Building a superpotential for a sum of two powers, one function at a time

In the continuum in three dimensions, H = −∇² + V(r) (ħ = 1, mass ½), with V(r) = r − 4/r. Bound the lowest level E with ℓ = 3 and with ℓ = 6 by factorizing H. Errors are relative to the kinetic energy.

Bounds are rounded outwards (lower ones down, upper ones up). Errors come from the printed numbers, unless stated otherwise; those marked "under" are worst cases, rounded up.

For ℓ = 3 and any φ(r), let A = d/dr − 4/r + φ. On reduced radial functions H = A†A + L, where L = V + φ′ + 8φ/r − φ², so E ≥ inf L (Barta), as A†A ≥ 0. If the solution of Au = 0 has a finite norm and energy, it gives the upper bound ⟨L⟩. Maximizing inf L is a convex problem. Of 32 candidate terms, each step adds the one that does best and can be rounded and proved in interval arithmetic, with near ties going to the shorter formula. A few of the others, picked by rank, are compared with it, using unrounded and uncertified optima. The tables give each step's bounds, L at a few radii, and the time to round and prove the lower bound. Errors are measured from the middle of the node count's interval.

1. Alone, √(1 + r) leaves an error of 3.6%. Using a constant instead would make it 3.4 times as large, and using 1/(10 + r) instead would make it 4.8 times as large. With φ = 0.75√(1 + r), L = −4/r − 0.5625 + 0.4375r + 6√(1 + r)/r + 0.375/√(1 + r) ≥ 3.602, tightest at r ≈ 2.9. Here u = r⁴ exp(−0.5(1 + r)^(3/2)).
2. Adding r/√(100 + r²) removes 97% of the error. That gain would be 97% as large with r/(100 + r²), 83% with a constant and under 1% with 1/r. With φ = 0.537√(1 + r) + 1.468r/√(100 + r²), L = −4/r − 0.288369 + 0.711631r + 4.296√(1 + r)/r + 0.2685/√(1 + r) − 1.576632r√(1 + r)/√(100 + r²) + 13.212/√(100 + r²) − 2.155024r²/(100 + r²) − 1.468r²/(100 + r²)^(3/2) ≥ 3.6802, tightest at r ≈ 2.4. Here u = r⁴ exp(−0.358(1 + r)^(3/2) − 1.468√(100 + r²)).
3. Adding r/√(4 + r²) removes 78% of the error. That gain would be 95% as large with 1/(5 + r), 82% with r/(1 + r²) and under 1% with 1/r. With φ = 0.5√(1 + r) + 1.503r/√(100 + r²) + 0.0755r/√(4 + r²), φ′ = 0.25/√(1 + r) + 150.3/(100 + r²)^(3/2) + 0.302/(4 + r²)^(3/2) and L ≥ 3.68182, tightest at r ≈ 3.5.
4. Adding r e^(−0.01r²) removes 40% of the error. That gain would be 84% as large with r/(100 + r²). With φ = 0.5√(1 + r) + 1.6r/√(100 + r²) + 0.08r/√(4 + r²) − 0.01143r e^(−0.01r²), φ′ = 0.25/√(1 + r) + 160/(100 + r²)^(3/2) + 0.32/(4 + r²)^(3/2) + 0.0002286(r² − 50)e^(−0.01r²) and L ≥ 3.682, tightest at r ≈ 2.3 and 3.9.
5. Adding r/(25 + r²) removes 98% of the error. That gain would be 94% as large with r/√(25 + r²). With φ = 0.501√(1 + r) + 1.8597r/√(100 + r²) + 0.05782r/√(4 + r²) − 0.048832r e^(−0.01r²) + 0.50403r/(25 + r²), φ′ = 0.2505/√(1 + r) + 185.97/(100 + r²)^(3/2) + 0.23128/(4 + r²)^(3/2) + 0.00097664(r² − 50)e^(−0.01r²) − 0.50403(5 + r)(r − 5)/(25 + r²)² and L ≥ 3.6822631, tightest at r ≈ 1.3, 2.3 and 3.7.

A validated node count gives 3.68226824 < E < 3.68226825, with a kinetic energy near 2.21.
step | lower | error | upper | error | L(1) | L(2.1) | L(2.9) | L(3.8) | L(5) | time
1 | 3.602 | 3.6% | 3.6865 | 0.19% | 4.625 | 3.695 | 3.603 | 3.678 | 3.917 | 10 ms
2 | 3.6802 | 0.094% | 3.6822752 | 0.00031% | 3.7586 | 3.6810 | 3.6811 | 3.6814 | 3.6813 | 50 ms
3 | 3.68182 | 0.020% | 3.6822703 | 0.000093% | 3.68241 | 3.68188 | 3.68194 | 3.68198 | 3.68964 | 0.1 s
4 | 3.682 | 0.012% | 3.68226867 | 0.000019% | 3.68465 | 3.68203 | 3.68216 | 3.68201 | 3.68512 | 0.1 s
5 | 3.6822631 | 0.00023% | 3.682268242 | under 4×10⁻⁷% | 3.6823427 | 3.6822650 | 3.6822674 | 3.6822637 | 3.6823109 | 0.3 s

Refitting without one term multiplies the final unrounded error by ∞ (√(1 + r)), 400 (r/√(100 + r²)), 74 (r/√(4 + r²)), 71 (r e^(−0.01r²)) and 55 (r/(25 + r²)). At step 5 the dual optimum (uncertified), the lowest-energy distribution that these terms can't rule out, puts probabilities 0.032, 0.534, 0.430 and 0.004 at r ≈ 1.22, 2.36, 3.77 and 6.80. Its ⟨r⟩ ≈ 2.95 and ⟨V⟩ ≈ 1.48 compare with the true 2.95 and 1.47.

For ℓ = 6, L = V + φ′ + 14φ/r − φ².

1. Alone, √(1 + r) leaves an error of 3.1%. Using a constant instead would make it 2.8 times as large, and using 1/(20 + r) instead would make it 3.6 times as large. With φ = 0.7√(1 + r), L = −4/r − 0.49 + 0.51r + 9.8√(1 + r)/r + 0.35/√(1 + r) ≥ 6.171, tightest at r ≈ 4.4. Here u = r⁷ exp(−7(1 + r)^(3/2)/15).
2. Adding r e^(−0.0025r²) removes 98% of the error. That gain would be 99.7% as large with r/(400 + r²). With φ = 0.386√(1 + r) + 0.17294r e^(−0.0025r²), L = −4/r − 0.148996 + 0.851004r + 5.404√(1 + r)/r − 0.13350968r√(1 + r)e^(−0.0025r²) + 2.5941e^(−0.0025r²) − 0.0008647r²e^(−0.0025r²) − 0.0299082436r²e^(−0.005r²) + 0.193/√(1 + r) ≥ 6.2521, tightest at r ≈ 3.8 and 5.8. Here u = r⁷ exp(34.588e^(−0.0025r²) − 193(1 + r)^(3/2)/750).
3. Adding 1/(20 + r) removes 73% of the error. That gain would be 97% as large with a constant. With φ = 0.71√(1 + r) + 0.0761r e^(−0.0025r²) − 8.483/(20 + r), φ′ = 0.355/√(1 + r) + 0.0003805(200 − r²)e^(−0.0025r²) + 8.483/(20 + r)² and L ≥ 6.25326, tightest at r ≈ 3.6 and 5.5.

A validated node count gives 6.25369828 < E < 6.25369829, with a kinetic energy near 2.71.
step | lower | error | upper | error | L(2) | L(3.5) | L(4.4) | L(5.4) | L(7) | time
1 | 6.171 | 3.1% | 6.2600 | 0.23% | 7.219 | 6.257 | 6.171 | 6.253 | 6.592 | 10 ms
2 | 6.2521 | 0.059% | 6.2537064 | 0.00030% | 6.3342 | 6.2526 | 6.2528 | 6.2525 | 6.2603 | 40 ms
3 | 6.25326 | 0.016% | 6.25369903 | 0.000027% | 6.2705 | 6.25329 | 6.25348 | 6.25330 | 6.25867 | 90 ms

At step 2 the dual optimum (uncertified), the lowest-energy distribution that these terms can't rule out, puts probabilities 0.656 and 0.344 at r ≈ 3.78 and 5.80. Its ⟨r⟩ ≈ 4.47 and ⟨V⟩ ≈ 3.54 compare with the true 4.48 and 3.55.

These factorizations alone put the excitation energy between 2.57099 and 2.57144.